Completing the square for a linear rotor in an axial field

(a) A linear rotor has H = L² + V with V = −cos²θ + 2 cos⁴θ, in units of its rotational constant. E₀ is its lowest energy. Bound E₀ from below by factorizing H, and from above by a trial state.
(b) As in (a), with V = −4 cos²θ + 2 cos⁴θ.
(c) As in (a), with V = −10 cos²θ + 2 cos⁴θ.

Bounds are rounded outwards (lower ones down, upper ones up). Gaps, and the percentages by which bounds miss, come from the rounded numbers as printed.

(a) The ground state has no node, so work among functions of θ alone. Here ∇²ψ = ψ″ + ψ′ cot θ, with weight sin θ. With c = cos θ ∈ [−1, 1], V = 2c⁴ − c².

For real W(θ), integrating ‖ψ′ + Wψ‖² by parts gives H = A†A + U, with A = d/dθ + W and U = V + div W − W², where div W = W′ + W cot θ. As A†A ≥ 0, E₀ ≥ inf U, and a number lies under U if the difference can be written with no negative term.

With W = ac³ sin θ, U = a²c⁸ − a²c⁶ + (5a + 2)c⁴ − (3a + 1)c², and inf U is largest near a = −0.500. For W = −(c³/2) sin θ,
  div W = 3c²/2 − 5c⁴/2 and W² = c⁶/4 − c⁸/4
  U = c⁸/4 − c⁶/4 − c⁴/2 + c²/2
  U = c²(1 − c²)[(1 − c²)(c²/4 + 1/4) + 1/4] ≥ 0
so E₀ ≥ 0.

With W = (bc³ + ac) sin θ, U = b²c⁸ + (2ab − b²)c⁶ + (a² − 2ab + 5b + 2)c⁴ + (−a² + 3a − 3b − 1)c² − a, and inf U is largest near a = −0.0552 and b = −0.397. For W = (−39c³/100 − 11c/200) sin θ,
  div W = −39c⁴/20 + 201c²/200 + 11/200 and W² = −1521c⁸/10000 + 273c⁶/2500 + 319c⁴/8000 + 121c²/40000
  U = 1521c⁸/10000 − 273c⁶/2500 + 81c⁴/8000 + 79c²/40000 + 11/200
  U − 4/75 = (c² − 1/2)²(1521c⁴/10000 + 429c²/10000 + 9/1600) + (3/320)(c² − 1/6)² ≥ 0
so E₀ ≥ 4/75 > 0.053333.

Upper bound. The mean energy of any trial state is at least E₀. Take ψ = 1 − c²/12, so that ψ′ = (c/6) sin θ. Averaging over the normalized measure, ⟨cⁿ⁺²⟩/⟨cⁿ⟩ = (n + 1)/(n + 3) and odd moments vanish, so ⟨c²⟩ = 1/3, ⟨c⁴⟩ = 1/5, ⟨c⁶⟩ = 1/7 and ⟨c⁸⟩ = 1/9. Then
  norm = ⟨c⁴/144 − c²/6 + 1⟩ = 1/720 − 1/18 + 1 = 227/240
  kinetic = ⟨−c⁴/36 + c²/36⟩ = −1/180 + 1/108 = 1/270
  potential = ⟨c⁸/72 − 49c⁶/144 + 13c⁴/6 − c²⟩ = 1/648 − 7/144 + 13/30 − 1/3 = 343/6480
and E₀ ≤ (1/270 + 343/6480)/(227/240) = 367/6129 < 0.059880.

A more flexible state does better. Take ψ = 1 − c²/32 − 3c⁴/32, so that ψ′ = (3c³/8 + c/16) sin θ. With ⟨c¹⁰⟩ = 1/11 and ⟨c¹²⟩ = 1/13 as well,
  norm = ⟨9c⁸/1024 + 3c⁶/512 − 191c⁴/1024 − c²/16 + 1⟩ = 1/1024 + 3/3584 − 191/5120 − 1/48 + 1 = 12683/13440
  kinetic = ⟨−9c⁸/64 + 3c⁶/32 + 11c⁴/256 + c²/256⟩ = −1/64 + 3/224 + 11/1280 + 1/768 = 103/13440
  potential = ⟨9c¹²/512 + 3c¹⁰/1024 − 97c⁸/256 + 63c⁶/1024 + 33c⁴/16 − c²⟩ = 9/6656 + 3/11264 − 97/2304 + 9/1024 + 33/80 − 1/3 = 39103/823680
and E₀ ≤ (103/13440 + 39103/823680)/(12683/13440) < 0.058429.

So 0.053333 ≤ E₀ ≤ 0.058429, a gap of 2.8% of the zero-point energy (0.183). Numerically (uncertified) E₀ ≈ 0.0584231. On the same scale the lower bounds 0.000000 and 0.053333 miss it by 32% and 2.8%, and the upper bounds 0.059880 and 0.058429 by 0.80% and 0.0032%. In the numerical state, and for the last W, ⟨A†A⟩ makes up under 1% of E₀ − 4/75 and ⟨U − 4/75⟩ the rest.

(b) With c = cos θ ∈ [−1, 1], V = 2c⁴ − 4c².

With W = ac sin θ, U = (a² + 2)c⁴ + (−a² + 3a − 4)c² − a, and inf U is largest near a = 0.741. For W = (2c/3) sin θ,
  div W = 2c² − 2/3 and W² = 4c²/9 − 4c⁴/9
  U = 22c⁴/9 − 22c²/9 − 2/3
  U + 23/18 = 22c⁴/9 − 22c²/9 + 11/18 = (22/9)(c² − 1/2)² ≥ 0
so E₀ ≥ −23/18 > −1.2778.

Upper bound. Take ψ = 1 + c²/2, so that ψ′ = −c sin θ. Averaging over the normalized measure, ⟨cⁿ⁺²⟩/⟨cⁿ⟩ = (n + 1)/(n + 3) and odd moments vanish, so ⟨c²⟩ = 1/3, ⟨c⁴⟩ = 1/5, ⟨c⁶⟩ = 1/7 and ⟨c⁸⟩ = 1/9. Then
  norm = ⟨c⁴/4 + c² + 1⟩ = 1/20 + 1/3 + 1 = 83/60
  kinetic = ⟨−c⁴ + c²⟩ = −1/5 + 1/3 = 2/15
  potential = ⟨c⁸/2 + c⁶ − 2c⁴ − 4c²⟩ = 1/18 + 1/7 − 2/5 − 4/3 = −967/630
and E₀ ≤ (2/15 − 967/630)/(83/60) = −1766/1743 < −1.0131.

So −1.2778 ≤ E₀ ≤ −1.0131, a gap of 27% of the zero-point energy (0.986). Numerically (uncertified) E₀ ≈ −1.01419. On the same scale the lower bound misses it by 27%, and the upper by 0.11%. In the numerical state, ⟨A†A⟩ makes up 1% of E₀ + 23/18 and ⟨U + 23/18⟩ the other 99%.

(c) With c = cos θ ∈ [−1, 1], V = 2c⁴ − 10c².

With W = ac sin θ, U = (a² + 2)c⁴ + (−a² + 3a − 10)c² − a, and inf U is largest near a = 2.06. For W = 2c sin θ,
  div W = 6c² − 2 and W² = 4c² − 4c⁴
  U = 6c⁴ − 8c² − 2
  U + 14/3 = 6c⁴ − 8c² + 8/3 = 6(c² − 2/3)² ≥ 0
so E₀ ≥ −14/3 > −4.6667.

With W = (bc³ + ac) sin θ, U = b²c⁸ + (2ab − b²)c⁶ + (a² − 2ab + 5b + 2)c⁴ + (−a² + 3a − 3b − 10)c² − a, and inf U is largest near a = 3.04 and b = −1.15. For W = (31c/10 − 6c³/5) sin θ,
  div W = −6c⁴ + 129c²/10 − 31/10 and W² = −36c⁸/25 + 222c⁶/25 − 341c⁴/20 + 961c²/100
  U = 36c⁸/25 − 222c⁶/25 + 261c⁴/20 − 671c²/100 − 31/10
  U + 106/25 = (c² − 5/12)²[(1 − c²)(156/25 − 36c²/25) + 7/60] + (13/300)(c² − 11/12)² ≥ 0
so E₀ ≥ −106/25 = −4.24.

Upper bound. Take ψ = 1 + 3c², so that ψ′ = −6c sin θ. Averaging over the normalized measure, ⟨cⁿ⁺²⟩/⟨cⁿ⟩ = (n + 1)/(n + 3) and odd moments vanish, so ⟨c²⟩ = 1/3, ⟨c⁴⟩ = 1/5, ⟨c⁶⟩ = 1/7 and ⟨c⁸⟩ = 1/9. Then
  norm = ⟨9c⁴ + 6c² + 1⟩ = 9/5 + 2 + 1 = 24/5
  kinetic = ⟨−36c⁴ + 36c²⟩ = −36/5 + 12 = 24/5
  potential = ⟨18c⁸ − 78c⁶ − 58c⁴ − 10c²⟩ = 2 − 78/7 − 58/5 − 10/3 = −2528/105
and E₀ ≤ (24/5 − 2528/105)/(24/5) = −253/63 < −4.0158.

A more flexible state does better. Take ψ = 1 + 9c²/4 + 3c⁴/4, so that ψ′ = (−3c³ − 9c/2) sin θ. With ⟨c¹⁰⟩ = 1/11 and ⟨c¹²⟩ = 1/13 as well,
  norm = ⟨9c⁸/16 + 27c⁶/8 + 105c⁴/16 + 9c²/2 + 1⟩ = 1/16 + 27/56 + 21/16 + 3/2 + 1 = 61/14
  kinetic = ⟨−9c⁸ − 18c⁶ + 27c⁴/4 + 81c²/4⟩ = −1 − 18/7 + 27/20 + 27/4 = 317/70
  potential = ⟨9c¹²/8 + 9c¹⁰/8 − 165c⁸/8 − 453c⁶/8 − 43c⁴ − 10c²⟩ = 9/104 + 9/88 − 55/24 − 453/56 − 43/5 − 10/3 = −110738/5005
and E₀ ≤ (317/70 − 110738/5005)/(61/14) = −35229/8723 < −4.0386.

So −4.2400 ≤ E₀ ≤ −4.0386, a gap of 5.1% of the zero-point energy (3.96). Numerically (uncertified) E₀ ≈ −4.03998. On the same scale the lower bounds −4.6667 and −4.2400 miss it by 16% and 5.1%, and the upper bounds −4.0158 and −4.0386 by 0.61% and 0.035%. In the numerical state, and for the last W, ⟨A†A⟩ makes up 3% of E₀ + 106/25 and ⟨U + 106/25⟩ the other 97%.